Exactly solvable pieces for the spin-1 Heisenberg model on a bond-depleted body-centred cubic lattice, J = (1, 1, 1)

Spins 1 sit on an infinite body-centred cubic lattice with 3/8 of its bonds removed. Its 3D cell has four sites (A1, A2, B1, B2), and A2(0,1,0) is A2 shifted by (0,1,0) cells. Each cell's ten bonds form three symmetry classes:
class 1, J₁ = 1: A1–A2, A1–A2(0,1,0) (making chains)
class 2, J₂ = 1: A1–B1(0,1,1), A1–B2(1,0,−1), A2–B1, A2–B2 (making chains)
class 3, J₃ = 1: A1–B1(−1,1,1), A1–B2(0,0,−1), A2–B1(1,0,0), A2–B2(1,0,0) (making chains)
H = Σ J Sᵢ·Sⱼ counts each bond once, with ħ = 1. Bound the ground-state energy per site, e.

Decimal bounds are rounded outwards (lower ones down, upper ones up). Gaps and percentages come from the printed numbers.

Let cₖ be the mean of ⟨S·S⟩ over class k. The classes have 1/2, 1 and 1 bonds per site, so e = (1/2)c₁ + c₂ + c₃. An operator inequality on a small piece, averaged over its symmetry copies, constrains c₁, c₂ and c₃ in any state. Minimizing e under such constraints gives a lower bound. A piece's sites are numbered as listed, and a sum of spins shares its letter with its quantum number.

Single bonds allow −2 ≤ c₁, c₂, c₃ ≤ 1, so e ≥ −5, with the optimum c = (−2, −2, −2).

Stars.
(a) On the four-arm star {A1, B2(0,0,−1), B1(0,1,1), B2(1,0,−1), B1(−1,1,1)}, K = S₂+S₃+S₄+S₅ and T = S₁+K give S₁·K = (1/2)T(T+1) − (1/2)K(K+1) − 1, with minimum −5 at (K, T) = (4, 3) (next −4 at (3, 2), then −3 at (2, 1)). Its bonds 1–3, 1–4 (class 2) and 1–2, 1–5 (class 3) give 2c₂ + 2c₃ ≥ −5, which the last optimum's −8 violates.
(b) On the six-arm star {A1, A2, A2(0,1,0), B2(0,0,−1), B1(0,1,1), B2(1,0,−1), B1(−1,1,1)}, K = S₂+…+S₇ and T = S₁+K give S₁·K = (1/2)T(T+1) − (1/2)K(K+1) − 1, with minimum −7 at (K, T) = (6, 5) (next −6 at (5, 4), then −5 at (4, 3)). Its bonds 1–2, 1–3 (class 1), 1–5, 1–6 (class 2) and 1–4, 1–7 (class 3) give 2c₁ + 2c₂ + 2c₃ ≥ −7, which the last optimum's −12 violates.
By (a) and (b), e = (1/4)(2c₂ + 2c₃) + (1/4)(2c₁ + 2c₂ + 2c₃) ≥ −5/4 − 7/4 = −3, now at c = (−1, −3/2, −1).

Complete multipartite pieces.
(c) On the square {A1, A1(1,0,0), B1(0,1,1), B2(1,0,−1)} (opposite corners first), K = S₁+S₂, L = S₃+S₄ and T = K+L give K·L = (1/2)T(T+1) − (1/2)L(L+1) − (1/2)K(K+1), with minimum −6 at (K, L, T) = (2, 2, 0) (next −5 at (2, 2, 1)). Its bonds 1–3, 1–4 (class 2) and 2–3, 2–4 (class 3) give 2c₂ + 2c₃ ≥ −6, which the last optimum's −5 satisfies.
They gain nothing, as c = (−1, −3/2, −1) still satisfies the one inequality kept for these pieces.

Trial states give upper bounds.
Put A2 down and A1, B1 and B2 up, reversing with each step along the third axis. Then 2 of 2, 4 of 4 and 4 of 4 bonds are antiparallel, so c = (−1, −1, −1) and e ≤ −5/2 = −2.5.
On each antiparallel bond, with i up and j down, now apply exp(−2iθ SˣᵢSʸⱼ), and write s = sin θ, u = cos θ. These gates commute, and a partner of spin S shortens a site's mean spin by u^(2S). Summing 2S over a site's partners gives m = 12 (A1, A2) and 8 (B1, B2). With g = uᵐ⁻¹, a gated bond's ⟨S·S⟩ is multiplied by gᵢgⱼ + s(gᵢ + gⱼ):
  c₁ = −u²² − 2su¹¹
  c₂ = −u¹⁸ − su⁷ − su¹¹
  c₃ = −u¹⁸ − su⁷ − su¹¹
At s = 0.1, c ≈ (−1.08458, −1.10468, −1.10468) and e ≤ −2.7516.

Each row keeps the pieces above it, except in the last column. Gaps run from the exact fractions above to the −2.7516 of the gated state, relative to its magnitude.
pieces added | inequalities kept for these pieces (the strongest for each left side) | e ≥ | gap | e ≥ from these and single bonds
single bonds | 6 | −5.0000 | 82% | −5.0000
stars | 16 | −3.0000 | 9.0% | −3.0000
complete multipartite pieces | 1 | −3.0000 | 9.0% | −4.0000
The last column also rests on:
  for complete multipartite pieces, e = (1/2)c₁ + (1/2)(2c₂ + 2c₃) ≥ −1 − 3 = −4
Of the inequalities kept in all rows together, 14 aren't printed above, as no bound in the table needs them.

So −3.0000 ≤ e ≤ −2.7516. The gated state leaves slack 0.5813 in (a) and 0.4121 in (b). Multiplied by 1/4 and 1/4, that is 59% and 41% of the gap of 0.2484. With e ≤ −2.7516, the inequalities above force −1.497 ≤ c₁ ≤ −0.503; c₂ ≤ −0.003; c₃ ≤ −0.003.

Varying J₂ alone also uses:
  c₁ + 2c₃ ≥ −4, from equal weights on the three-arm star {A1, A2, B2(0,0,−1), B1(−1,1,1)}
  2c₂ + c₃ ≥ −4, from equal weights on the three-arm star {A1, B2(0,0,−1), B1(0,1,1), B2(1,0,−1)}
  2c₁ + 2c₂ ≥ −5, from equal weights on the four-arm star {A1, A2, A2(0,1,0), B1(0,1,1), B2(1,0,−1)}
The bound is then a broken line:
J₂ | optimal c | e ≥
0 to 1 | (−1, −1, −3/2) | −2 − J₂
1 to 2 | (−1, −3/2, −1) | −3/2 − (3/2)J₂